Raising a lower bound a few operators at a time: two C–H σ bonds and one C–O σ bond of methyl vinyl ether with its C1–O bond stretched to 2.10 Å

Methyl vinyl ether (C₃H₆O, SMILES COC=C, with its heavy atoms numbered from the left), with its C1–O bond stretched from 1.41 to 2.10 Å. Bond lengths in Å: C1–H6, C1–H7 1.10. We keep 6 electrons in 6 localized RHF/6-31G orbitals, and freeze the other 26. Filled in the mean field: 1 = σ(C1–O), 2 = σ(C1–H6), 3 = σ(C1–H7). Empty: 4 = σ*(C1–O), 5 = σ*(C1–H6), 6 = σ*(C1–H7).

Let a_p and b_p remove an up and a down electron from orbital p, and E_pq = a_p†a_q + b_p†b_q. Then H = Σ h_pq E_pq + ½ Σ (pq|rs) (E_pq E_rs − δ_qr E_ps) is defined by these rounded integrals, with h_pq = h_qp and (pq|rs) = (qp|rs) = (rs|pq). Any others are set to zero. That can drop small repulsion integrals, apart from their mean field, which we add to h. With that and the rounding, this H is only a model of the active space. Energies are in millihartree.
h11 = −2334, h22 = −2844, h33 = −2844, h44 = −2334, h55 = −1946, h66 = −1946, h12 = −56, h13 = −56, h14 = −280, h15 = −14, h16 = −14, h23 = −163, h24 = −20, h25 = −274, h26 = −40, h34 = −20, h35 = −40, h36 = −274, h45 = −22, h46 = −22, h56 = 3
(11|11) = 599, (11|22) = 305, (11|33) = 305, (11|44) = 496, (11|55) = 298, (11|66) = 298, (22|22) = 692, (22|33) = 413, (22|44) = 422, (22|55) = 635, (22|66) = 409, (33|33) = 692, (33|44) = 422, (33|55) = 409, (33|66) = 635, (44|44) = 545, (44|55) = 411, (44|66) = 411, (55|55) = 633, (55|66) = 403, (66|66) = 633
(12|12) = 11, (13|13) = 11, (14|14) = 166, (15|15) = 9, (16|16) = 9, (23|23) = 18, (24|24) = 30, (25|25) = 159, (26|26) = 20, (34|34) = 30, (35|35) = 20, (36|36) = 159, (45|45) = 23, (46|46) = 23, (56|56) = 18
(11|12) = 18, (11|13) = 18, (11|14) = −115, (11|15) = −12, (11|16) = −12, (11|24) = 25, (11|25) = 53, (11|26) = −5, (11|34) = 25, (11|35) = −5, (11|36) = 53, (11|45) = 19, (11|46) = 19, (11|56) = −11, (22|14) = 107, (22|15) = 25, (22|16) = −6, (22|23) = 20, (22|34) = −15, (22|35) = 30, (22|36) = 95, (22|46) = −26, (33|14) = 107, (33|15) = −6, (33|16) = 25, (33|23) = 20, (33|24) = −15, (33|25) = 95, (33|26) = 30, (33|45) = −26, (44|12) = 14, (44|13) = 14, (44|14) = 21, (44|23) = 9, (44|24) = 16, (44|25) = 99, (44|34) = 16, (44|36) = 99, (44|56) = −14, (55|12) = −6, (55|14) = 103, (55|15) = 23, (55|23) = 12, (55|25) = −23, (55|34) = −9, (55|35) = 23, (55|36) = 95, (55|46) = −20, (66|13) = −6, (66|14) = 103, (66|16) = 23, (66|23) = 12, (66|24) = −9, (66|25) = 95, (66|26) = 23, (66|36) = −23, (66|45) = −20
(12|15) = 5, (12|24) = 17, (12|25) = 14, (12|34) = 7, (12|45) = 12, (13|16) = 5, (13|24) = 7, (13|34) = 17, (13|36) = 14, (13|46) = 12, (14|15) = 13, (14|16) = 13, (14|23) = 5, (14|25) = 37, (14|36) = 37, (14|45) = −9, (14|46) = −9, (14|56) = −5, (15|24) = 10, (15|25) = −8, (15|45) = 11, (16|34) = 10, (16|36) = −8, (16|46) = 11, (23|25) = 9, (23|26) = 16, (23|35) = 16, (23|36) = 9, (23|56) = 14, (24|25) = 7, (24|26) = −8, (24|34) = 12, (24|45) = 23, (24|46) = 7, (24|56) = −5, (25|35) = −7, (25|36) = 41, (25|56) = −7, (26|35) = 14, (26|36) = −7, (26|45) = −5, (26|56) = 16, (34|35) = −8, (34|36) = 7, (34|45) = 7, (34|46) = 23, (34|56) = −5, (35|46) = −5, (35|56) = 16, (36|56) = −7

E₀ is the lowest energy of this finite-basis H for N↑ = 3 up and N↓ = 3 down electrons. Write u_p = a_p†a_p and d_p = b_p†b_p for the occupations. ⟨H⟩ is linear in the moments, the expectation values of normal-ordered products, which make up the reduced density matrices (RDMs). As H is real, we can take the state to be real, so that a product and its adjoint have the same moment. We also average every state over exchanging up and down, so that ⟨d1⟩ = ⟨u1⟩ and so on. Minimizing ⟨H⟩ over all values of the moments that meet a chosen set of necessary conditions is a semidefinite program, and gives a lower bound (the variational 2-RDM method, or bootstrap).

The N-representability conditions that we impose are:
- Sum rules: ⟨(N↑ − 3)X⟩ = ⟨(N↓ − 3)X⟩ = 0, where X is 1, a_p†a_q or b_p†b_q.
- Box bounds: a product of occupations has a moment between 0 and 1, and any other moment is within ±0.5.
- ⟨A†A⟩ ≥ 0 for each single operator A that is a product of one or two creators or annihilators.
- The square O†O has ⟨O†O⟩ ≥ 0 for every real combination O of the operators in a chosen basis, so that their moment matrix ⟨A†B⟩ is positive semidefinite. It has a block for each way of changing N↑ and N↓, up to exchanging them: a†a (with b†b and 1), a†b, aa, ba, a†a†, a†b†, a and a†. Complete blocks give the P (pair), Q (hole pair) and G (particle–hole) conditions.

This H is small enough to diagonalize, so we do that first. To make a trial state, we take the main kets of the exact lowest state, and optimize and round their amplitudes. This trial state, which we don't normalize, gives an upper bound. In its kets, pq creates the singlet pair a_p†b_q† + a_q†b_p†, and pp creates a_p†b_p†.
ψ = 200|11 22 33⟩ − 44|22 33 44⟩ − 18|11 22 66⟩ − 18|11 33 55⟩ + 12|14 22 33⟩ − 4|22 33 45⟩ − 4|22 33 46⟩ + 4|22 44 66⟩ + 4|33 44 55⟩ − 3|11 22 44⟩ − 3|11 33 44⟩ + 3|12 33 45⟩ + 3|13 22 46⟩ − 2|11 22 55⟩ − 2|11 23 55⟩ + 2|11 23 56⟩ − 2|11 23 66⟩ − 2|11 33 66⟩ + 2|11 55 66⟩ − 2|14 22 36⟩ − 2|14 25 33⟩ + 2|22 36 44⟩ + 2|25 33 44⟩ − |11 22 46⟩ − |11 25 36⟩ − |11 33 45⟩ − |12 33 55⟩ − |13 22 66⟩ − |14 22 66⟩ − |14 33 55⟩ + |15 22 33⟩ + |16 22 33⟩ − |23 44 56⟩
Its energy is U ≈ −10125.160, and its correlation energy, counted from its first ket, is 76. The orbitals hold 1.89, 1.98, 1.98, 0.10, 0.02 and 0.02 electrons, each rounded separately. By the gap we mean U minus the lower bound, and by a gain or loss a rise or fall of the lower bound. We also solve with complete blocks beforehand, and use that bound and E₀ to judge our progress and decide when to stop.

We start from 51 operators, and add 35 by a quick search that, after each solve, takes the candidate with the highest estimated gain per operator. That gives this basis:
Complete blocks: a†a†, a†b†
Block a†a: a3†a6, a4†a1, a5†a2, a6†a3, b1†b4, b2†b5, b3†b6, b4†b1, b6†b5
Block aa: a4a1, a6a2, a5a3, a5a4, a6a4
Block ba: all but b2a1, b3a1, b5a1, b6a1, b1a2, b3a2, b5a2, b6a2, b1a3, b2a3, b1a4, b2a4, b3a4, b3a5 and b3a6
The bound is then −10193.1.

At each step we look for single operators or small groups that would rule out the current minimizer, and shortlist them, mainly by cheap estimates that use ψ. We try each candidate by solving again, and keep the one that raises the bound most per operator. Those that we show or work through are picked afterwards: the winner, and a sample that favours large gains and violations. Choices are made before rounding, and ties or very near ties are broken arbitrarily. Gains, losses and computed bounds follow from the rounded gaps, so a very small gain or loss shows as zero. Moments, matrix entries, weights and other diagnostics are each rounded from unrounded values, so they can disagree in the last digits, or show as zero when small. Numbers are computed in floating point unless they are called proved. Proved bounds are rounded outwards, and the windows between them come from the printed numbers, as do percentages. By the minimizer we mean the optimal moments, taken near their analytic centre if they aren't unique.

In tables, O combines the new operators, and perhaps some already in the basis, so that its square has a negative average at the minimizer.

Steps 1 to 7, showing only what we keep:
step | gap | add | O | ⟨O†O⟩ | in ψ | gain
1 | 67.9 | b6†b3 | a3†a6 + 0.7 b2†b5 + 0.2 a5†a2 + 0.2 b6†b3 | −0.033 | 0.031 | 7.3
2 | 60.6 | a1†a4 | b2†b5 + 0.9 a1†a4 + 0.4 b4†b1 + 0.2 a5†a2 | −0.086 | 0.053 | 3.5
3 | 57.1 | b2a4 | b2a5 − 0.6 b5a4 − 0.5 b2a4 | −0.028 | 0.0092 | 3.9
4 | 53.2 | b2a3 | b6a6 − 0.9 b6a5 − 0.6 b5a6 − 0.2 b2a3 + 0.2 b3a3 | −0.024 | 0.042 | 2.5
5 | 50.7 | d1 | b2†b5 + 0.8 b1†b4 + 0.3 a4†a1 + 0.2 a5†a2 − 0.1 d1 + 0.08 a6†a3 | −0.0068 | 0.024 | 2.3
6 | 48.4 | 1 | b3†b6 + 0.8 b2†b5 − 0.5 d1 + 0.2 a5†a2 + 0.2 a6†a3 + 0.5 | −0.031 | 0.033 | 5.9
7 | 42.5 | b5†b6 | b5†b6 − 0.9 b3†b6 | −0.065 | 0.017 | 2.1

The dual solution is a certificate: it writes ⟨H⟩ as the bound plus nonnegative terms, such as weighted squares. A term's slack is its value in ψ, so the slacks add up to the gap and show where the bound, or ψ, falls short. In a tight certificate, an operator's square can therefore have a large weight only if the operator nearly annihilates ψ. A certificate's split into squares isn't unique, so squares that we quote in different places can come from different splits. If a square averages to −v at the minimizer, forcing it up to zero should raise the bound by about kv²/2, where k is its stiffness. A new operator often gains more than that, since it allows other squares too. One extra solve gives the stiffness of every square: 1/k = gᵀ(∇²Φ)⁻¹g, where g is the gradient of that average with respect to the independent moments, and Φ = −μ Σ log det is the interior-point solver's barrier, summed over the blocks and scalar inequalities, at the central path's point with μ = gap/200.

Step 8. The gap is 40.4. We try 30 candidates, and show 6.
Slack in each block or other part of the certificate, leaving out any that rounds to zero: box bounds 0.4, single operators 0.4, a†a 5.7, aa 0.3, ba 10.2, a†a† 5.2, a†b† 18.2.
Terms with most slack, taking at most one from each block: the square of b2†b5 + 0.73 b3†b6 + 0.56 a3†a6 + 0.27 b1†b4 + … with weight 318 has 5; the square of a2†b2† + 0.99 a3†b3† − 0.55 a1†b3† − 0.55 a3†b1† + … with weight 74 has 5.
The off-diagonal moments that lower the minimizer's energy most, relative to ψ, are ⟨a3†b3†b6a6⟩ = −0.13 (−0.09 in ψ; coefficient 318 in ⟨H⟩, counting every term with this moment), ⟨a2†b2†b5a5⟩ = −0.12 (−0.09 in ψ; coefficient 318 in ⟨H⟩) and ⟨u6a2†a5⟩ = −0.031 (0.000 in ψ; coefficient 316 in ⟨H⟩).
add | lowest eigenvector of the enlarged matrix | eigenvalue −v | eigenvector's square in ψ | k | kv²/2 | gain
a1†a6 | 0.7 a1†a6 − 0.5 a1†a4 − 0.4 b2†b5 − 0.2 b1†b4 + … | −0.013 | 0.0061 | 2800 | 0.2 | 0.5
a5†a6 | 0.6 a5†a6 + 0.5 b1†b4 − 0.4 b6†b5 − 0.3 b5†b6 + … | −0.0045 | 0.0056 | 1900 | <0.1 | 0.2
b5†b4 | 0.8 b3†b6 + 0.6 b5†b4 + 0.1 a6†a3 − 0.06 b1†b4 + … | −0.062 | 0.018 | 410 | 0.8 | 1.0
a1†b1, a5†b5 | 0.7 a5†b5 − 0.7 a1†b1 | −0.044 | 0.0031 | 940 | 0.9 | 0.7
b3a1 | 0.7 b6a6 − 0.4 b4a6 + 0.3 b4a4 − 0.1 b3a1 + … | −0.014 | 0.016 | 11000 | 1.1 | 1.8
b3a6 | 0.7 b3a6 − 0.5 b1a6 − 0.4 b2a6 − 0.2 b1a5 + … | −0.010 | 0.0042 | 7000 | 0.4 | 1.7
We keep b3a1, which takes a pair from σ(C1–O) and σ(C1–H7).

Step 9. The gap is 38.6. We try 31 candidates, and show 5.
Gains from some candidates: b5†b4 → 1.0; a1†b1 and a5†b5 → 0.8; b5a1 → 1.5; b1a2 → 1.2; b5a2 → 1.4.
A larger group can help where its members can't. So when progress is slow, we may also add many of a block's operators at once, and repeatedly drop those that the certificate needs least. Of the groups along the way that are small enough for one step (never over 14) and keep over 15% of the gain that the pruning starts with, we take the one that gains most per operator. Blocks that are hardly violated or lack fewer than four operators are left out. A dash means that the operators added gain too little to be worth pruning, or that pruning left no such group.
block | lowest eigenvalue if complete | missing operators | gain from all | group left by pruning | its gain | per operator
a†a | −0.14 | 59 | 23.9 | a2†a5, a2†a6, a3†a4, d3, d4, b5†b2, b5†b3, b6†b4, d6 | 8.2 | 0.91
a†b | −0.079 | 36 | 12.6 | a1†b1, a2†b2, a3†b3, a5†b5 | 2.7 | 0.68
aa | −0.12 | 10 | 5.5 | a4a2, a5a2, a4a3, a6a3, a6a5 | 4.9 | 1.0
ba | −0.052 | 12 | 8.6 | b2a1, b3a2 | 2.6 | 1.3
We keep b5a1, which takes a pair from σ(C1–O) and σ*(C1–H6).

Step 10. The gap is 37.1. We try 31 candidates, and show 8.
The minimizer has ⟨a2†a4†a6a5⟩ = −0.097 (0.00 in ψ; coefficient 20 in ⟨H⟩), ⟨u4⟩ = 0.07, ⟨u5⟩ = 0.02, ⟨u2u5⟩ = 0 and ⟨u4u6⟩ = 0.00. For O = b2†b5 + 0.8 b6†b4,
⟨O†O⟩ = [⟨u5⟩ − ⟨u2u5⟩] + 0.64[⟨u4⟩ − ⟨u4u6⟩] + 1.6⟨a2†a4†a6a5⟩ = 0.020 + 0.045 − 0.155 = −0.090, against 0.042 in ψ.
Adding b6†b4 would give the enlarged matrix the lowest eigenvalue −0.068, whose eigenvector's square has stiffness 410, which suggests a gain of 0.9. It gains 1.2.
Other candidates:
add | eigenvector | −v | in ψ | k | kv²/2 | gain
b3†b5, b6†b4 | 0.6 b6†b4 − 0.6 b3†b5 + 0.5 b2†b5 + 0.1 b6†b5 + … | −0.11 | 0.022 | 440 | 2.7 | 2.8
b5†b4 | 0.8 b3†b6 + 0.6 b5†b4 + 0.09 a6†a3 + 0.03 a5†a2 + … | −0.068 | 0.018 | 400 | 0.9 | 1.1
d6 | 0.6 d6 + 0.6 b2†b5 + 0.4 b1†b4 + 0.2 a1†a4 + … | −0.039 | 0.0071 | 120 | 0.1 | 0.2
a1†b1, a6†b6 | 0.7 a6†b6 − 0.7 a1†b1 | −0.040 | 0.0030 | 580 | 0.5 | 0.4
a6a3 | 0.7 a6a3 + 0.5 a6a4 − 0.4 a6a2 + 0.2 a5a4 + … | −0.011 | 0.0014 | 1700 | 0.1 | 0.9
b1a2 | 0.6 b5a4 − 0.6 b5a5 − 0.3 b6a4 + 0.1 b1a2 + … | −0.011 | 0.014 | 11000 | 0.7 | 1.2
b3a2 | 0.5 b5a6 + 0.5 b6a5 − 0.4 b6a6 + 0.1 b3a2 + … | −0.011 | 0.020 | 14000 | 0.8 | 1.1
We keep b3†b5 and b6†b4.

Step 11. The gap is 34.3. We try 30 candidates, and show 13.
(a) The minimizer has ⟨a1†b6†b1a6⟩ = −0.044 (0.00 in ψ; coefficient 18 in ⟨H⟩), ⟨u1⟩ = 0.93, ⟨u6⟩ = 0.02, ⟨u1d1⟩ = 0.92 and ⟨u6d6⟩ = 0.02. For O = a6†b6 − 0.9 a1†b1,
⟨O†O⟩ = [⟨u6⟩ − ⟨u6d6⟩] + 0.81[⟨u1⟩ − ⟨u1d1⟩] + 1.8⟨a1†b6†b1a6⟩ = 0.000 + 0.008 − 0.079 = −0.071, against 0.0055 in ψ.
Adding a1†b1 and a6†b6 would give eigenvalue −0.039 and stiffness 510, so we expect 0.4. They gain 0.4.
(b) The minimizer has ⟨a1†b2†b5a5⟩ = 0.063 (0.00 in ψ; coefficient −32 in ⟨H⟩), ⟨a2†b2†b5a5⟩ = −0.121 (−0.089 in ψ; coefficient 318 in ⟨H⟩), ⟨a1†b2†b4a5⟩ = −0.090 (−0.01 in ψ; coefficient 40 in ⟨H⟩), ⟨u1d2⟩ = 0.93, ⟨u2d2⟩ = 0.97, ⟨u4d5⟩ = 0.017, ⟨u5d5⟩ = 0.0177, ⟨d2a1†a2⟩ = 0.00, ⟨d5a4†a5⟩ = −0.0008 and ⟨a2†b2†b5a4⟩ = −0.009. For O = b5a5 − 0.4 b5a4 − 0.1 b1a2 + 0.1 b2a2,
⟨O†O⟩ = ⟨u5d5⟩ + 0.16⟨u4d5⟩ + 0.01⟨u1d2⟩ + 0.01⟨u2d2⟩ − 0.8⟨d5a4†a5⟩ − 0.2⟨a1†b2†b5a5⟩ + 0.2⟨a2†b2†b5a5⟩ + 0.08⟨a1†b2†b4a5⟩ − 0.08⟨a2†b2†b5a4⟩ − 0.02⟨d2a1†a2⟩ = 0.0394 (diagonal) − 0.0426 (cross terms) = −0.0032, against 0.0082 in ψ.
Adding b1a2 would give eigenvalue −0.011 and stiffness 11000, so we expect 0.7. It gains 1.3.
(c) The minimizer has ⟨u6a1†a4⟩ = −0.073 (0.00 in ψ; coefficient 368 in ⟨H⟩), ⟨u4⟩ = 0.07, ⟨u6⟩ = 0.020 and ⟨u1u4⟩ = 0.01. For O = d6 + 0.7 b1†b4,
⟨O†O⟩ = ⟨u6⟩ + 0.49[⟨u4⟩ − ⟨u1u4⟩] + 1.4⟨u6a1†a4⟩ = 0.020 + 0.029 − 0.102 = −0.053, against 0.035 in ψ.
Adding d6 would give eigenvalue −0.079 and stiffness 62, so we expect 0.2. It gains 0.3.
Gains from other candidates: a6†a2 → 1.0; u6 → 0.3; b1†b6 and b4†b6 → 0.7; a3†b6 and a4†b4 → 0.5; a3†b6, a4†b4 and a5†b5 → 0.6; a6a5 → 0.7; b2a1 → 1.2; b3a2 → 1.0; b5a2 → 0.9; b3a6 → 1.1.
We keep b1a2, which takes a pair from σ(C1–O) and σ(C1–H6).

Step 12. The gap is 33.0. We try 30 candidates, and show 8.
The minimizer has ⟨d6a2†a3⟩ = 0.0059 (0.001 in ψ; coefficient 48 in ⟨H⟩), ⟨d6a1†a3⟩ = 0.004 (0.000 in ψ; coefficient −24 in ⟨H⟩), ⟨u1d6⟩ = 0.006, ⟨u2d6⟩ = 0.006, ⟨u3d6⟩ = 0.001 and ⟨d6a1†a2⟩ = −0.003. For O = b3a6 − 0.7 b2a6 − 0.5 b1a6,
⟨O†O⟩ = ⟨u3d6⟩ + 0.49⟨u2d6⟩ + 0.25⟨u1d6⟩ − 1.4⟨d6a2†a3⟩ − ⟨d6a1†a3⟩ + 0.7⟨d6a1†a2⟩ = 0.0010 + 0.0029 + 0.0015 − 0.0083 − 0.0040 − 0.0021 = −0.0090, against 0.0071 in ψ.
Adding b3a6 would give eigenvalue −0.0070 and stiffness 9800, so we expect 0.2. It gains 1.1.
Other candidates:
add | eigenvector | −v | in ψ | k | kv²/2 | gain
a6†a2 | 0.8 b3†b5 − 0.5 b3†b6 − 0.2 b6†b4 + 0.09 a6†a2 + … | −0.0084 | 0.012 | 8900 | 0.3 | 1.0
d6 | 0.7 d6 + 0.6 b1†b4 + 0.4 b2†b5 + 0.2 a1†a4 + … | −0.066 | 0.0087 | 64 | 0.1 | 0.3
a3†b6, a4†b4 | 0.8 a4†b4 − 0.6 a3†b6 | −0.011 | 0.0061 | 3700 | 0.2 | 0.3
a5a1 | 0.7 a5a4 − 0.7 a5a1 − 0.1 a5a3 − 0.08 a4a1 + … | −0.055 | 0.0045 | 69 | 0.1 | 0.1
a6a5 | 0.7 a6a5 + 0.6 a6a2 − 0.3 a6a4 + 0.3 a5a4 + … | −0.040 | 0.0033 | 390 | 0.3 | 0.6
b3a2 | 0.6 b5a6 + 0.4 b6a5 − 0.4 b6a6 + 0.1 b3a2 + … | −0.011 | 0.019 | 18000 | 1.1 | 1.3
b5a2 | 0.7 b5a2 − 0.5 b5a3 + 0.3 b2a5 + 0.3 b2a6 + … | −0.0056 | 0.0036 | 14000 | 0.2 | 1.0
We keep b3a2, which takes a pair from σ(C1–H6) and σ(C1–H7).

Step 13. The gap is 31.7. We try 30 candidates, and show 9.
The minimizer has ⟨d5a2†a3⟩ = 0.0048 (0.001 in ψ; coefficient 48 in ⟨H⟩), ⟨a2†b6†b5a3⟩ = −0.0062 (−0.002 in ψ; coefficient 56 in ⟨H⟩), ⟨d2a5†a6⟩ = 0.0023 (0.0002 in ψ; coefficient 0 in ⟨H⟩), ⟨u2d5⟩ = 0.002, ⟨u2d6⟩ = 0.006 and ⟨u3d5⟩ = 0.007. For O = b2a5 − 0.8 b3a5 − 0.8 b2a6,
⟨O†O⟩ = ⟨u2d5⟩ + 0.64⟨u3d5⟩ + 0.64⟨u2d6⟩ − 1.6⟨d5a2†a3⟩ − 1.6⟨d2a5†a6⟩ + 1.28⟨a2†b6†b5a3⟩ = 0.0020 + 0.0045 + 0.0038 − 0.0077 − 0.0037 − 0.0079 = −0.0090, against 0.010 in ψ.
Adding b3a5 would give eigenvalue −0.0069 and stiffness 9900, so we expect 0.2. It gains 0.6.
Other candidates:
add | eigenvector | −v | in ψ | k | kv²/2 | gain
u6 | 0.7 u6 + 0.7 a1†a4 + 0.2 b1†b4 + 0.2 b4†b1 + … | −0.057 | 0.010 | 60 | 0.1 | 0.2
b2†b6 | 0.7 b2†b6 − 0.7 b5†b6 + 0.2 b1†b4 − 0.05 d1 + … | −0.037 | 0.0048 | 270 | 0.2 | 0.3
d4 | 0.7 b2†b5 − 0.5 d4 − 0.2 d1 + 0.3 + … | −0.036 | 0.0065 | 410 | 0.3 | 0.5
d6 | 0.7 d6 + 0.5 b1†b4 + 0.4 b2†b5 + 0.2 a1†a4 + … | −0.068 | 0.0086 | 65 | 0.2 | 0.2
a1†b1, a6†b6 | 0.7 a6†b6 − 0.7 a1†b1 | −0.039 | 0.0030 | 510 | 0.4 | 0.3
a6a5 | 0.7 a6a5 + 0.6 a6a2 − 0.3 a6a4 + 0.2 a5a4 + … | −0.043 | 0.0036 | 350 | 0.3 | 0.6
b6a1 | 0.7 b6a1 + 0.7 b1a6 + 0.08 b6a4 + 0.08 b4a6 + … | −0.041 | 0.0083 | 570 | 0.5 | 0.9
b5a2 | 0.7 b5a2 − 0.5 b5a3 + 0.4 b2a6 + 0.3 b2a5 + … | −0.0053 | 0.0037 | 15000 | 0.2 | 0.9
We keep b6a1, which takes a pair from σ(C1–O) and σ*(C1–H7). Since b6a1 takes an electron from the nearly empty σ*(C1–H7), it nearly annihilates ψ, and its square averages to only 0.0086 there. The new certificate has b6a1 in the square of b6a6 + 0.78 b6a1 + 0.66 b6a4 − 0.49 b6a3 + …, with weight 75.

Step 14. The gap is 30.8. We try 30 candidates, and show 10.
(a) The minimizer has ⟨u6a1†a4⟩ = −0.065 (0.00 in ψ; coefficient 368 in ⟨H⟩), ⟨u1⟩ = 0.93, ⟨u4⟩ = 0.07, ⟨u6⟩ = 0.02, ⟨u1u4⟩ = 0.00, ⟨d6a1†a4⟩ = 0.00 and ⟨a1†b1†b4a4⟩ = −0.22. For O = b1†b4 + d6 + 0.2 a4†a1,
⟨O†O⟩ = [⟨u4⟩ − ⟨u1u4⟩] + ⟨u6⟩ + 0.04[⟨u1⟩ − ⟨u1u4⟩] + 2⟨u6a1†a4⟩ + 0.4⟨a1†b1†b4a4⟩ + 0.4⟨d6a1†a4⟩ = 0.070 + 0.020 + 0.037 − 0.130 − 0.088 + 0.000 = −0.091, against 0.017 in ψ.
Adding d6 would give eigenvalue −0.076 and stiffness 71, so we expect 0.2. It gains 0.3.
(b) The minimizer has ⟨u6a2†a5⟩ = −0.048 (0.00 in ψ; coefficient 316 in ⟨H⟩), ⟨u2u6⟩ = 0.01 and ⟨u5u6⟩ = 0.01. For O = a6a5 + 0.9 a6a2,
⟨O†O⟩ = ⟨u5u6⟩ + 0.81⟨u2u6⟩ + 1.8⟨u6a2†a5⟩ = 0.010 + 0.008 − 0.086 = −0.068, against 0.0079 in ψ.
Adding a6a5 would give eigenvalue −0.046 and stiffness 330, so we expect 0.3. It gains 0.7.
Gains from other candidates: a6†a2 → 0.7; u6 → 0.4; b2†b6 → 0.4; d4 → 0.6; b5†b2 → 0.9; a4†b4, a5†b5 and a6†b6 → 0.8; a4a2 → 0.3; b6a2 → 1.1.
We keep b6a2, which takes a pair from σ(C1–H6) and σ*(C1–H7). Since b6a2 takes an electron from the nearly empty σ*(C1–H7), it nearly annihilates ψ, and its square averages to only 0.010 there. The new certificate has b6a2 in the square of b6a3 − 0.82 b6a2 − 0.58 b5a3 − 0.41 b6a5 + …, with weight 98, and its cross terms with b6a2 supply 66 of the coefficient 380 of ⟨d6a2†a5⟩ in ⟨H⟩.

Step 15. The gap is 29.74. We try 48 candidates, and show 4.
Terms with most slack: the square of b2†b5 + 0.62 b3†b6 + 0.48 a3†a6 + 0.33 b1†b4 + … with weight 383 has 4.1; the square of a2†b2† + 0.87 a3†b3† − 0.35 a3†b4† − 0.35 a4†b3† + … with weight 115 has 2.4.
Off the diagonal, the energy is lowered most by ⟨u6a1†a4⟩ = −0.07 (0.00 in ψ; coefficient 368 in ⟨H⟩), ⟨u6a2†a5⟩ = −0.05 (0.00 in ψ; coefficient 316 in ⟨H⟩) and ⟨a2†b2†b5a5⟩ = −0.118 (−0.089 in ψ; coefficient 318 in ⟨H⟩).
Gains from some candidates: u6 → 0.25; b5†b2 → 0.76; a5a2 → 0.48; b1a3 → 0.67.
We again try pruning whole blocks.
block | lowest eigenvalue if complete | missing operators | gain from all | group left by pruning | its gain | per operator
a†a | −0.14 | 57 | 15.08 | a2†a5, b5†b2, d6 | 2.46 | 0.82
a†b | −0.065 | 36 | 8.17 | a1†b2, a1†b4, a1†b5, a2†b2, a2†b5, a3†b3, a3†b5, a3†b6, a4†b1, a4†b4, a4†b5, a5†b2, a5†b5, a6†b3 | 4.45 | 0.32
aa | −0.078 | 10 | 2.18 | a6a3, a6a5 | 0.96 | 0.48
ba | −0.011 | 7 | 2.21 | b5a2, b1a3, b3a4 | 1.64 | 0.55
We keep a2†a5, b5†b2 and d6.
Along the way we also measured a2†a5 and b5†b2 together, which would have gained 2.14. That is more per operator than our choice, but we passed them over for gaining too little in all.

Step 16. The gap is 27.28. We try 48 candidates, and show 8.
add | eigenvector | −v | in ψ | k | kv²/2 | gain
u1, u2, u6 | 0.5 d6 − 0.5 d1 − 0.4 u6 + 0.4 u1 + … | −0.017 | 0.0027 | 4100 | 0.59 | 1.07
a3†a4 | 0.7 a3†a4 + 0.5 a2†a5 − 0.4 b3†b5 + 0.3 b6†b4 + … | −0.0075 | 0.0067 | 4600 | 0.13 | 0.32
a4†a5 | 0.7 a2†a5 − 0.6 a4†a5 + 0.2 a3†a6 + 0.09 + … | −0.014 | 0.0059 | 2400 | 0.24 | 0.36
d3 | 0.7 b2†b5 + 0.4 d3 + 0.4 d6 − 0.4 + … | −0.0058 | 0.0013 | 10000 | 0.17 | 0.31
b4†b5 | 0.7 b4†b5 − 0.6 b2†b5 + 0.3 b6†b5 − 0.2 d6 + … | −0.018 | 0.0069 | 2400 | 0.39 | 0.55
a1†b1, a3†b3 | 0.8 a3†b3 + 0.6 a1†b1 | −0.0051 | 0.0020 | 5000 | 0.07 | 0.14
a6a5 | 0.7 a6a5 − 0.5 a6a4 + 0.4 a5a4 − 0.2 a5a3 + … | −0.014 | 0.0012 | 2900 | 0.28 | 0.31
b1a3 | 0.7 b6a4 + 0.5 b4a6 − 0.3 b6a6 + 0.1 b1a3 + … | −0.0080 | 0.016 | 16000 | 0.51 | 0.81
We keep b1a3, which takes a pair from σ(C1–O) and σ(C1–H7).

Step 17. The gap is 26.47. We try 48 candidates, and show 7.
Slack by part: box bounds 0.4, single operators 0.4, a†a 3.8, aa 0.2, ba 9.8, a†a† 2.2, a†b† 9.7.
Gains from some candidates: u4 → 0.36; a4†a5 → 0.34; b4†b5 → 0.52; a4†b4, a5†b5 and a6†b6 → 1.03; a5a2 → 0.55; a6a3 → 0.32; b2a1 → 0.63.
We again try pruning whole blocks.
block | lowest eigenvalue if complete | missing operators | gain from all | group left by pruning | its gain | per operator
a†a | −0.049 | 54 | 11.97 | a2†a6, a3†a4, a3†a5, b2†b3, b3†b2, d3, d4, b5†b3, b6†b2 | 4.51 | 0.50
a†b | −0.071 | 36 | 7.79 | a2†b5, a3†b6, a4†b1, a4†b4, a5†b2, a6†b3 | 3.39 | 0.57
aa | −0.022 | 10 | 1.80 | a5a2, a6a5 | 0.72 | 0.36
ba | −0.0068 | 6 | 1.47 | – | – | –
We keep b2a1, which takes a pair from σ(C1–O) and σ(C1–H6).

Step 18. The gap is 25.84. We try 50 candidates, and show 8.
(a) The minimizer has ⟨u5a2†a4⟩ = −0.016 (0.000 in ψ; coefficient 0 in ⟨H⟩), ⟨u2⟩ = 0.98, ⟨u5⟩ = 0.018, ⟨u2u5⟩ = 0, ⟨u4u5⟩ = 0.011, ⟨a2†b2†b5a5⟩ = −0.12 and ⟨a2†b4†b5a5⟩ = 0.00. For O = a2†a5 − 0.9 a4†a5 + 0.1 b5†b2,
⟨O†O⟩ = [⟨u5⟩ − ⟨u2u5⟩] + 0.81[⟨u5⟩ − ⟨u4u5⟩] + 0.01[⟨u2⟩ − ⟨u2u5⟩] + 1.8⟨u5a2†a4⟩ + 0.2⟨a2†b2†b5a5⟩ − 0.18⟨a2†b4†b5a5⟩ = 0.0180 + 0.0057 + 0.0098 − 0.0288 − 0.0240 + 0.0000 = −0.0193, against 0.0094 in ψ.
Adding a4†a5 would give eigenvalue −0.015 and stiffness 2300, so we expect 0.26. It gains 0.37.
(b) For O = b2†b5 − 0.9 b4†b5 + 0.1 a5†a2,
⟨O†O⟩ = [⟨u5⟩ − ⟨u2u5⟩] + 0.81[⟨u5⟩ − ⟨u4u5⟩] + 0.01[⟨u2⟩ − ⟨u2u5⟩] + 1.8⟨u5a2†a4⟩ + 0.2⟨a2†b2†b5a5⟩ − 0.18⟨a2†b4†b5a5⟩ = 0.0180 + 0.0057 + 0.0098 − 0.0288 − 0.0240 + 0.0000 = −0.0193, against 0.0094 in ψ.
Adding b4†b5 would give eigenvalue −0.019 and stiffness 2400, so we expect 0.43. It gains 0.56.
Gains from other candidates: u2 → 0.33; u3 → 0.28; a4†a6 → 0.25; a4†b4, a5†b5 and a6†b6 → 1.38; a5a2 → 0.52; b5a2 → 0.45.
We keep b4†b5, which moves an electron from σ*(C1–H6) to σ*(C1–O).

Step 19. The gap is 25.28. We try 48 candidates, and show 8.
(a) The minimizer has ⟨u6a3†a4⟩ = −0.010 (0.000 in ψ; coefficient 0 in ⟨H⟩) and ⟨a2†a6†a5a3⟩ = −0.010 (−0.003 in ψ; coefficient −108 in ⟨H⟩). For A = a3†a6, B = a4†a6, C = a2†a5 and D = b6†b3,
⟨A†A⟩ = ⟨u6⟩ − ⟨u3u6⟩ = 0.0169
⟨A†B⟩ = −⟨u6a3†a4⟩ = 0.0101, ⟨B†B⟩ = ⟨u6⟩ − ⟨u4u6⟩ = 0.011
⟨A†C⟩ = −⟨a2†a6†a5a3⟩ = 0.010, ⟨B†C⟩ = −⟨a2†a6†a5a4⟩ = −0.005, ⟨C†C⟩ = ⟨u5⟩ − ⟨u2u5⟩ = 0.018
⟨A†D⟩ = ⟨a3†b3†b6a6⟩ = −0.114, ⟨B†D⟩ = ⟨a3†b4†b6a6⟩ = 0.001, ⟨C†D⟩ = ⟨a2†b3†b6a5⟩ = −0.03, ⟨D†D⟩ = ⟨u3⟩ − ⟨u3u6⟩ = 0.98
So O = A − 0.7B − 0.4C + 0.1D has ⟨O†O⟩ = −0.011, against 0.0060 in ψ.
Adding a4†a6 would give eigenvalue −0.0082 and stiffness 7600, so we expect 0.26. It gains 0.47.
(b) The minimizer has ⟨u5a4†a6⟩ = 0.0086 (0.000 in ψ; coefficient −80 in ⟨H⟩), ⟨u4u5⟩ = 0.011 and ⟨u5u6⟩ = 0.0001. For O = a6a5 + 0.6 a5a4,
⟨O†O⟩ = ⟨u5u6⟩ + 0.36⟨u4u5⟩ − 1.2⟨u5a4†a6⟩ = 0.0001 + 0.0040 − 0.0103 = −0.0062, against 0.00034 in ψ.
Adding a6a5 would give eigenvalue −0.0081 and stiffness 4300, so we expect 0.14. It gains 0.14.
(c) The minimizer has ⟨a2†b3†b5a6⟩ = −0.09 (−0.01 in ψ; coefficient 56 in ⟨H⟩). For A = b3†b5 and B = a6†a2,
⟨A†A⟩ = ⟨u5⟩ − ⟨u3u5⟩ = 0.0042
⟨A†B⟩ = ⟨a2†b3†b5a6⟩ = −0.088, ⟨B†B⟩ = ⟨u2⟩ − ⟨u2u6⟩ = 0.97
So O = A + 0.1B has ⟨O†O⟩ = −0.0037, against 0.0081 in ψ.
Adding a6†a2 would give eigenvalue −0.0081 and stiffness 14000, so we expect 0.46. It gains 0.58.
Gains from other candidates: u2, u4 and d4 → 0.75; b2†b6 → 0.20; b4†b6 → 0.49; a4†b1, a4†b4 and a5†b5 → 0.49; b5a2 → 0.40.
We keep a6†a2, which moves an electron from σ(C1–H6) to σ*(C1–H7).

Step 20. The gap is 24.70. We try 48 candidates, and show 7.
Gains from some candidates: u4 and d4 → 0.71; b2†b6 → 0.29; d3 → 0.47; a4†b4, a5†b5 and a6†b6 → 1.13; a6a3 → 0.40; b3a4 → 0.25; b3a5 → 0.42.
We again try pruning whole blocks.
block | lowest eigenvalue if complete | missing operators | gain from all | group left by pruning | its gain | per operator
a†a | −0.035 | 52 | 10.40 | a5†a3, b2†b6, d3, d4 | 2.67 | 0.67
a†b | −0.064 | 36 | 6.90 | a2†b5, a3†b6, a4†b1, a4†b4, a5†b2, a6†b3 | 2.94 | 0.49
aa | −0.012 | 10 | 1.49 | a5a2, a6a3 | 0.69 | 0.35
ba | −0.0044 | 5 | 0.83 | – | – | –
We keep a5†a3, b2†b6, d3 and d4.

Step 21. The gap is 22.03. We try 48 candidates, and show 8.
Off the diagonal, the energy is lowered most by ⟨a2†b2†b5a5⟩ = −0.115 (−0.089 in ψ; coefficient 318 in ⟨H⟩), ⟨a3†b3†b6a6⟩ = −0.115 (−0.089 in ψ; coefficient 318 in ⟨H⟩), ⟨a1†a4⟩ = 0.048 (0.043 in ψ; coefficient −1120 in ⟨H⟩) and ⟨a2†b3†b5a6⟩ = −0.07 (−0.01 in ψ; coefficient 56 in ⟨H⟩).
add | eigenvector | −v | in ψ | k | kv²/2 | gain
u1, u5, d5 | 0.5 u5 − 0.5 u1 − 0.3 d5 − 0.3 d4 + … | −0.012 | 0.0032 | 3400 | 0.24 | 0.55
u2, a3†a4, u6 | 0.6 a3†a4 + 0.5 u6 − 0.3 u2 − 0.2 d6 + … | −0.015 | 0.0047 | 5000 | 0.56 | 0.85
a4†a6 | 0.8 a3†a6 − 0.6 a4†a6 + 0.1 a2†a5 − 0.1 d6 + … | −0.0088 | 0.0040 | 5400 | 0.21 | 0.66
b3†b4 | 0.7 b3†b4 + 0.5 d6 − 0.4 b3†b5 + 0.2 d3 + … | −0.010 | 0.0026 | 4000 | 0.20 | 0.49
b4†b6 | 0.8 b3†b6 − 0.6 b4†b6 − 0.1 b5†b6 + 0.1 b2†b5 + … | −0.0090 | 0.0040 | 4300 | 0.17 | 0.57
a4†b4, a5†b5 | 0.8 a5†b5 + 0.6 a4†b4 | −0.0079 | 0.0023 | 6600 | 0.21 | 0.30
a4†b4, a5†b5, a6†b6 | 0.6 a4†b4 + 0.6 a5†b5 + 0.5 a6†b6 | −0.014 | 0.0016 | 6200 | 0.61 | 0.75
a6a3 | 0.8 a6a3 + 0.6 a6a4 − 0.1 a5a3 − 0.1 a6a2 + … | −0.011 | 0.0010 | 4100 | 0.25 | 0.55
We keep a4†a6, which moves an electron from σ*(C1–H7) to σ*(C1–O).

Step 22. The gap is 21.37. We try 48 candidates, and show 13.
(a) The minimizer has ⟨a2†a6†a5a3⟩ = −0.0079 (−0.003 in ψ; coefficient −108 in ⟨H⟩), ⟨u5a2†a3⟩ = 0.0022 (0.0009 in ψ; coefficient 76 in ⟨H⟩), ⟨u2a5†a6⟩ = 0.0014 (0.0002 in ψ; coefficient 0 in ⟨H⟩), ⟨u2u5⟩ = 0.0002, ⟨u2u6⟩ = 0.008 and ⟨u3u5⟩ = 0.008. For O = a5a2 − 0.8 a5a3 − 0.7 a6a2,
⟨O†O⟩ = ⟨u2u5⟩ + 0.64⟨u3u5⟩ + 0.49⟨u2u6⟩ − 1.6⟨u5a2†a3⟩ − 1.4⟨u2a5†a6⟩ + 1.12⟨a2†a6†a5a3⟩ = 0.0002 + 0.0051 + 0.0039 − 0.0035 − 0.0020 − 0.0088 = −0.0051, against 0.0063 in ψ.
Adding a5a2 would give eigenvalue −0.0024 and stiffness 35000, so we expect 0.10. It gains 0.33.
(b) The minimizer has ⟨u5u6⟩ = 0.009 (0.000 in ψ) and ⟨u5a4†a6⟩ = 0.006 (0.000 in ψ; coefficient −80 in ⟨H⟩). For A = b6†b5, B = b3†b2, C = b4†b5 and D = d6,
⟨A†A⟩ = ⟨u5⟩ − ⟨u5u6⟩ = 0.0073
⟨A†B⟩ = ⟨a2†a6†a5a3⟩ = −0.0079, ⟨B†B⟩ = ⟨u2⟩ − ⟨u2u3⟩ = 0.0089
⟨A†C⟩ = −⟨u5a4†a6⟩ = −0.0055, ⟨B†C⟩ = ⟨a2†a4†a5a3⟩ = 0.0037, ⟨C†C⟩ = ⟨u5⟩ − ⟨u4u5⟩ = 0.0066
⟨A†D⟩ = ⟨a5†a6⟩ = 0.0000, ⟨B†D⟩ = ⟨u6a2†a3⟩ = 0.0020, ⟨C†D⟩ = ⟨u6a4†a5⟩ = 0.0053, ⟨D†D⟩ = ⟨u6⟩ = 0.016
So O = A + 0.6B + 0.6C − 0.3D has ⟨O†O⟩ = −0.0017, against 0.013 in ψ.
Adding b3†b2 would give eigenvalue −0.0033 and stiffness 8000, so we expect 0.04. It gains 0.31.
Gains from other candidates: a1†a6 and b4†b3 → 0.30; u3 → 0.39; u3, u4 and a4†a5 → 0.73; a3†a4 → 0.23; a4†a5 → 0.28; b2†b3 → 0.40; b3†b4 → 0.15; b4†b3 → 0.09; a1†b4, a3†b6 and a4†b1 → 0.13; a4†b4, a5†b5 and a6†b6 → 0.68; b3a5 → 0.23.
We keep b2†b3, which moves an electron from σ(C1–H7) to σ(C1–H6).

Step 23. The gap is 20.97. We try 48 candidates, and show 6.
Terms with most slack: the square of b4a4 + 0.71 b5a5 − 0.5 b5a4 + 0.49 b5a3 + … with weight 96 has 1.9; the square of a3†a6 + 0.91 a2†a5 + 0.8 b2†b5 + 0.78 b3†b6 + … with weight 211 has 1.9.
Gains from some candidates: u3 → 0.38; u6 → 0.31; b2†b1 → 0.24; b3†b4 → 0.14; b5a2 → 0.20; b3a4 → 0.15.
We again try pruning whole blocks.
block | lowest eigenvalue if complete | missing operators | gain from all | group left by pruning | its gain | per operator
a†a | −0.029 | 46 | 6.67 | u1, a2†a4, a2†a6, a3†a4, a3†a5, u4, a4†a5, b2†b1, b3†b1, b3†b2, b4†b2, b4†b3, b5†b4 | 2.90 | 0.22
a†b | −0.060 | 36 | 5.38 | a2†b5, a3†b6, a4†b1, a4†b4, a5†b2, a6†b3 | 2.40 | 0.40
aa | −0.0056 | 10 | 0.46 | – | – | –
ba | −0.0044 | 5 | 0.57 | – | – | –
We keep a2†b5, a3†b6, a4†b1, a4†b4, a5†b2 and a6†b3.

At steps 16 and 21 we also tried adding many operators at once and pruning them, but got no better small group. At step 13 we also tried adding many operators at once and pruning them. Along the way we also measured a2†a5 and b5†b2 together, which would have gained 2.3. That is more per operator than our choice, but we passed them over for gaining too little in all. With 34 operators added, the bound is −10143.73 and the gap is 18.57. We stop here to keep the program small.

To judge what completing one block would gain, we can add up kv²/2 over the negative eigenvectors that it would have at the last minimizer:
block | lowest eigenvalue | Σ kv²/2 | gain
a†a | −0.021 | 2.7 | 8.69
a†b | −0.018 | 1.8 | 2.98
aa | −0.0082 | 0.07 | 0.40
ba | −0.0044 | 0.16 | 0.49
Completing every block, which gives all of P, Q and G, would leave a gap of 7.30. Adding the T1 and T2 conditions as well, ⟨O†O + OO†⟩ ≥ 0 for every cubic O, would leave 1.421.

To see which of the first 18 choices still matter, we take each out of the final basis in turn:
operators | gain when added | loss if removed now
b6†b3 | 7.3 | 2.96
a1†a4 | 3.5 | 0.50
b2a4 | 3.9 | 0.75
b2a3 | 2.5 | 0.58
d1 | 2.3 | 2.88
1 | 5.9 | 1.56
b5†b6 | 2.1 | 0.43
b3a1 | 1.8 | 0.69
b5a1 | 1.5 | 0.55
b3†b5, b6†b4 | 2.8 | 2.31
b1a2 | 1.3 | 0.61
b3a2 | 1.3 | 0.51
b6a1 | 0.9 | 0.62
b6a2 | 1.1 | 0.83
a2†a5, b5†b2, d6 | 2.46 | 5.28
b1a3 | 0.81 | 0.66
b2a1 | 0.63 | 0.62
b4†b5 | 0.56 | 0.36

The sum-of-squares certificate for the conditions that we chose, rounded to rational numbers and verified in exact arithmetic, proves E₀ ≥ −10143.74. These are some of its main squares:
weight | operator | slack
725 | d6 + 0.95 d3 + 0.47 d4 − 1.41 + … | 0.8
396 | a1†b1† − 0.39 a1†b4† − 0.39 a4†b1† + 0.18 a4†b4† + … | 0.2
368 | a2†a5 + 0.53 b2†b5 + 0.36 a3†a6 + 0.28 d4 + … | 1.4
288 | b3†b6 + 0.68 a3†a6 + 0.15 b5†b6 + 0.12 d4 + … | 0.7
186 | b4a4 − 0.4 b4a1 + 0.26 b1a1 + 0.13 b4a3 + … | 1.3
111 | a1†a4 − 0.6 d1 + 0.55 b1†b4 + 0.59 + … | 0.4
To see why d3 and the constant go together, note that d3|11 22 33⟩ = |11 22 33⟩. So this ket of ψ is annihilated by d3 − 1. Its square averages to 0.010 in ψ, against 1.0 for d3 alone.
Note that a1†b1†|22 33 44⟩ = a4†b4†|11 22 33⟩. These kets have amplitudes −44 and 200 in ψ, so they cancel in a1†b1† + 0.22 a4†b4†. Its square averages to 0.0019 in ψ, against 0.047 for a1†b1† alone.
Note that b4a4|22 33 44⟩ = b1a1|11 22 33⟩. These kets have amplitudes −44 and 200 in ψ, so they cancel in b4a4 + 0.22 b1a1. Its square averages to 0.00086 in ψ, against 0.046 for b4a4 alone.

With the trial state, we have proved −10143.74 ≤ E₀ ≤ −10125.15, a window of 18.59, or 24% of ψ's correlation energy. Our earlier diagonalization gave E₀ ≈ −10126.50, so the lower bound is off by 17.24 and the upper by 1.35.